4-state Potts model on the compressed body-centred tetragonal lattice, with J₁, J₂, J₃, J₄ and J₅

The infinite compressed body-centred tetragonal lattice consists of the integer points (x, y, z) with all three coordinates even or all odd, with metric R² = 2x² + 2y² + z². Each site has one of 4 colours s, and H = Σ J δ(sᵢ, sⱼ), counting each pair once, with couplings labelled by symmetry class.

class | R² | example | pairs per site
1 | 4 | (0,0,0) to (0,0,2) | 1
2 | 5 | (0,0,0) to (1,1,1) | 4
3 | 8 | (0,0,0) to (2,0,0) | 2
4 | 12 | (0,0,0) to (2,0,2) | 4
5 | 13 | (0,0,0) to (1,1,3) | 4

Bound the ground-state energy per site, E₀, for (J₁, J₂, J₃, J₄, J₅) = (5, −4, 5, 4, 5), (8, 5, 7, 6, 4), (−5, −2, −3, 1, 1) and (5, 3, 3, 1, −2).

With spatial averages P = ⟨δ(sᵢ, sⱼ)⟩, the energy per site is E = J₁P₁ + 4J₂P₂ + 2J₃P₃ + 4J₄P₄ + 4J₅P₅. An inequality that holds in every state of a small cluster can be averaged over all the cluster's symmetry images. That makes it a linear constraint on these moments in any configuration, periodic or not. Below, a, b, c, … are the values on a cluster's sites, in order, and brackets give the classes of their pairs. Each step adds a constraint that the last optimum violates, and minimizes E again. The steps were picked from a wider search, with the final certificate known.

For (5, −4, 5, 4, 5), E = 5P₁ − 16P₂ + 10P₃ + 16P₄ + 20P₅. Term by term, E ≥ −16 at the moments (P₁, P₂, P₃, P₄, P₅) = (0, 1, 0, 0, 0).
On the triangle a (0,0,0), b (2,0,0), c (1,1,1) [ac, bc in class 2; ab in 3], weights 1, 1, −1 give ⟨Σ N²⟩ = 3 − 4P₂ + 2P₃ ≥ 1, or L₁ = 1 − 2P₂ + P₃ ≥ 0. Here N is the total weight of the sites of one colour, and 4 integers with a given sum have the least Σ N² when as equal as possible. It was −1 at the last optimum; now linear programming gives E ≥ −8 at (0, 1/2, 0, 0, 0).
On the tetrahedron a (0,0,0), b (2,0,0), c (1,1,1), d (0,0,2) [ad in 1; ac, bc, cd in 2; ab in 3; bd in 4], weights 1, 1, −1, 1 give ⟨Σ N²⟩ = 4 + 2P₁ − 6P₂ + 2P₃ + 2P₄ ≥ 1+1, or L₂ = 1 + P₁ − 3P₂ + P₃ + P₄ ≥ 0. It was −1/2; now E ≥ −11/2 at (1/2, 1/2, 0, 0, 0).
On the tetrahedron a (0,0,0), b (2,0,0), c (1,1,1), d (1,1,3) [cd in 1; ac, bc in 2; ab in 3; ad, bd in 5], weights 1, 1, −1, 1 give ⟨Σ N²⟩ = 4 − 2P₁ − 4P₂ + 2P₃ + 4P₅ ≥ 1+1, or L₃ = 1 − P₁ − 2P₂ + P₃ + 2P₅ ≥ 0. It was −1/2; now E ≥ −27/5 at (1/5, 2/5, 0, 0, 0).
On a (0,0,0), b (2,0,0), c (1,−1,1), d (1,1,1), e (0,0,2) [ae in 1; ac, ad, bc, bd, ce, de in 2; ab, cd in 3; be in 4], weights 1, 1, −1, −1, 1 give ⟨Σ N²⟩ = 5 + 2P₁ − 12P₂ + 4P₃ + 2P₄ ≥ 1, or L₄ = 2 + P₁ − 6P₂ + 2P₃ + P₄ ≥ 0. It was −1/5; now E ≥ −16/3 at (0, 1/3, 0, 0, 0).
On a (0,0,0), b (2,0,0), c (0,0,2), d (1,−1,3), e (1,1,3) [ac in 1; cd, ce in 2; ab, de in 3; bc in 4; ad, ae, bd, be in 5], unit weights give ⟨Σ N²⟩ = 5 + 2P₁ + 4P₂ + 4P₃ + 2P₄ + 8P₅ ≥ 4+1+1+1, or L₅ = −1 + P₁ + 2P₂ + 2P₃ + P₄ + 4P₅ ≥ 0. It was −1/3; now E ≥ −19/4 at (0, 3/8, 1/8, 0, 0).
On the octahedron a (0,0,0), b (2,0,0), c (1,−1,1), d (1,1,1), e (0,0,2), f (2,0,2) [ae, bf in 1; ac, ad, bc, bd, ce, cf, de, df in 2; ab, cd, ef in 3; af, be in 4], weights 1, 1, −1, −1, 1, 1 give ⟨Σ N²⟩ = 6 + 4P₁ − 16P₂ + 6P₃ + 4P₄ ≥ 1+1, or L₆ = 2 + 2P₁ − 8P₂ + 3P₃ + 2P₄ ≥ 0. It was −5/8; now E ≥ −11/3 at (1/3, 1/3, 0, 0, 0).
The certificate is E + 11/3 = (2/3)L₅ + (13/6)L₆ + (13/6)P₃ + 11P₄ + (52/3)P₅, in which no term is negative. From above, a search of periodic cells suggests colour 1 where 3x + 3y + z ≡ 0, 2, 7 mod 12; colour 2 for 3, 4, 5; colour 3 for 8, 9, 10; otherwise colour 4 (12-site cell). Per cell 4 of 12, 16 of 48, 0 of 24, 0 of 48 and 0 of 48 pairs are alike, which matches the optimum, so E₀ = −11/3.
Relative to the ordering energy (a uniformly random configuration’s energy minus this one’s), 35/4 + 11/3 = 149/12, the gap went 99%, 35%, 15%, 14%, 13%, 8.7%, 0, and dropping one constraint reopens it to 2.7% (L₅) or 8.7% (L₆). For general couplings the multipliers are (2J₁ + 2J₂)/3 on L₅, (J₁ − 2J₂)/6 on L₆, (12J₃ − 11J₁ − 2J₂)/6 on P₃, 4J₄ − J₁ on P₄ and (12J₅ − 8J₁ − 8J₂)/3 on P₅. Varying J₄ alone, the proof holds for J₄ ≥ 5/4. Below 5/4 the structure is beaten by colour 1 where 3x + 3y + z ≡ 0, 1, 5 mod 12; colour 2 for 2, 3, 10; colour 3 for 6, 7, 11; otherwise colour 4 (12-site cell), with moments (0, 1/3, 0, 1/3, 0).

For (8, 5, 7, 6, 4), E = 8P₁ + 20P₂ + 14P₃ + 24P₄ + 16P₅. With L₁ to L₆, E ≥ 4 at (0, 0, 0, 0, 1/4).
On the sites of L₄, unit weights give ⟨Σ N²⟩ = 5 + 2P₁ + 12P₂ + 4P₃ + 2P₄ ≥ 4+1+1+1, or L₇ = −1 + P₁ + 6P₂ + 2P₃ + P₄ ≥ 0. It was −1; now E ≥ 6 at (0, 1/6, 0, 0, 1/6).
On a (1,1,−1), b (0,0,0), c (2,0,0), d (0,0,2), e (2,0,2) [bd, ce in 1; ab, ac in 2; bc, de in 3; be, cd in 4; ad, ae in 5], unit weights give ⟨Σ N²⟩ = 5 + 4P₁ + 4P₂ + 4P₃ + 4P₄ + 4P₅ ≥ 4+1+1+1, or L₈ = −1 + 2P₁ + 2P₂ + 2P₃ + 2P₄ + 2P₅ ≥ 0. It was −1/3; now E ≥ 13/2 at (1/4, 1/8, 0, 0, 1/8).
On a (0,0,−2), b (2,0,−2), c (0,0,0), d (2,0,0), e (1,−1,1), f (1,1,1) [ac, bd in 1; ce, cf, de, df in 2; ab, cd, ef in 3; ad, bc in 4; ae, af, be, bf in 5], unit weights give ⟨Σ N²⟩ = 6 + 4P₁ + 8P₂ + 6P₃ + 4P₄ + 8P₅ ≥ 4+4+1+1, or L₉ = −2 + 2P₁ + 4P₂ + 3P₃ + 2P₄ + 4P₅ ≥ 0. It was −1/2; now E ≥ 8 at (1, 0, 0, 0, 0).
The certificate is E − 8 = 4L₉ + 4P₂ + 2P₃ + 16P₄. Take colour 1 at (0,0,0); colour 2 at (1,1,1); colour 3 at (0,2,0); otherwise colour 4, with periods (0,0,2), (2,2,0), (2,−2,0) (4-site cell). Per cell 4 of 4, 0 of 16, 0 of 8, 0 of 16 and 0 of 16 pairs are alike, which matches the optimum, so E₀ = 8.
Relative to the ordering energy, 41/2 − 8 = 25/2, the gap went 32%, 16%, 12%, 0, and dropping one constraint reopens it to 12% (L₉). The simpler choice of colour 1 where x − z ≡ 0 mod 3; colour 2 for 2; otherwise colour 3 (3-site cell) has moments (0, 1/2, 1/2, 1/4, 0), so the certificate's nonzero terms are L₉ = 2, P₂ = 1/2, P₃ = 1/2 and P₄ = 1/4, and it lies 4·2 + 4·(1/2) + 2·(1/2) + 16·(1/4) = 15 above the lower bound.

For (−5, −2, −3, 1, 1), E = −5P₁ − 8P₂ − 6P₃ + 4P₄ + 4P₅. With L₁ to L₉, E ≥ −49/3 at (1, 5/6, 1, 0, 1/3).
On (0,0,−2), (0,0,0), (1,1,1) [ab in 1; bc in 2; ac in 5], weights 1, −1, 1 give ⟨Σ N²⟩ = 3 − 2P₁ − 2P₂ + 2P₅ ≥ 1, or L₁₀ = 1 − P₁ − P₂ + P₅ ≥ 0. It was −1/2; now E ≥ −43/3 at (1, 5/6, 1, 0, 5/6).
On (0,0,0), (2,0,0), (0,0,2) [ac in 1; ab in 3; bc in 4], weights −1, 1, 1 give ⟨Σ N²⟩ = 3 − 2P₁ − 2P₃ + 2P₄ ≥ 1, or L₁₁ = 1 − P₁ − P₃ + P₄ ≥ 0. It was −1; now E ≥ −49/4 at (1/4, 3/4, 1, 1/4, 0).
On (0,0,0), (1,1,1), (0,0,2) [ac in 1; ab, bc in 2], weights 1, −1, 1 give ⟨Σ N²⟩ = 3 + 2P₁ − 4P₂ ≥ 1, or L₁₂ = 1 + P₁ − 2P₂ ≥ 0. It was −1/4; now E ≥ −35/3 at (1/3, 2/3, 1, 1/3, 0).
The certificate is E + 35/3 = (10/3)L₁₀ + 4L₁₁ + (7/3)L₁₂ + 2(1 − P₃) + (2/3)P₅. Take colour 1 where z ≡ 0, 1, 2 mod 6; otherwise colour 2 (6-site cell). Per cell 2 of 6, 16 of 24, 12 of 12, 8 of 24 and 0 of 24 pairs are alike, which matches the optimum, so E₀ = −35/3.
Relative to the ordering energy, −11/4 + 35/3 = 107/12, the gap went 52%, 30%, 6.5%, 0, and dropping one constraint reopens it to 15% (L₁₀), 30% (L₁₁) or 6.5% (L₁₂). For general couplings the multipliers are (−2J₁ − 4J₂ − 8J₄)/3 on L₁₀, 4J₄ on L₁₁, (J₁ − 4J₂ + 4J₄)/3 on L₁₂, −2J₃ − 4J₄ on (1 − P₃) and (2J₁ + 4J₂ + 8J₄ + 12J₅)/3 on P₅. Varying J₅ alone, the proof holds for J₅ ≥ 5/6. Below 5/6 the structure is beaten by colour 1 everywhere, with moments (1, 1, 1, 1, 1).

For (5, 3, 3, 1, −2), E = 5P₁ + 12P₂ + 6P₃ + 4P₄ − 8P₅. With L₁ to L₁₂, E ≥ −6 at (0, 1/6, 0, 0, 1).
On (0,0,0), (2,0,0), (1,1,3) [ab in 3; ac, bc in 5], weights 1, 1, −1 give ⟨Σ N²⟩ = 3 + 2P₃ − 4P₅ ≥ 1, or L₁₃ = 1 + P₃ − 2P₅ ≥ 0. It was −1; now E ≥ −3 at (0, 0, 1/2, 0, 3/4).
On the sites of L₆, unit weights give ⟨Σ N²⟩ = 6 + 4P₁ + 16P₂ + 6P₃ + 4P₄ ≥ 4+4+1+1, or L₁₄ = −2 + 2P₁ + 8P₂ + 3P₃ + 2P₄ ≥ 0. It was −1/2; now E ≥ −8/3 at (0, 0, 2/3, 0, 5/6).
The certificate is E + 8/3 = 4L₁₃ + (2/3)L₁₄ + (11/3)P₁ + (20/3)P₂ + (8/3)P₄. Take colour 1 where 3x + 3y + 2z ≡ 0 mod 12; colour 2 for 6; colour 3 for 4, 10; otherwise colour 4 (6-site cell). Per cell 0 of 6, 0 of 24, 8 of 12, 0 of 24 and 20 of 24 pairs are alike, which matches the optimum, so E₀ = −8/3.
Relative to the ordering energy, 19/4 + 8/3 = 89/12, the gap went 45%, 4.5%, 0, and dropping one constraint reopens it to 31% (L₁₃) or 4.5% (L₁₄). As P₃ = 2/3 + (1/3)L₁₄ − (2/3)P₁ − (8/3)P₂ − (2/3)P₄, any configuration within ε of E₀ has 2/3 − (2/5)ε ≤ P₃ ≤ 2/3 + (1/2)ε.

The searches whose results were kept took 0.5 s.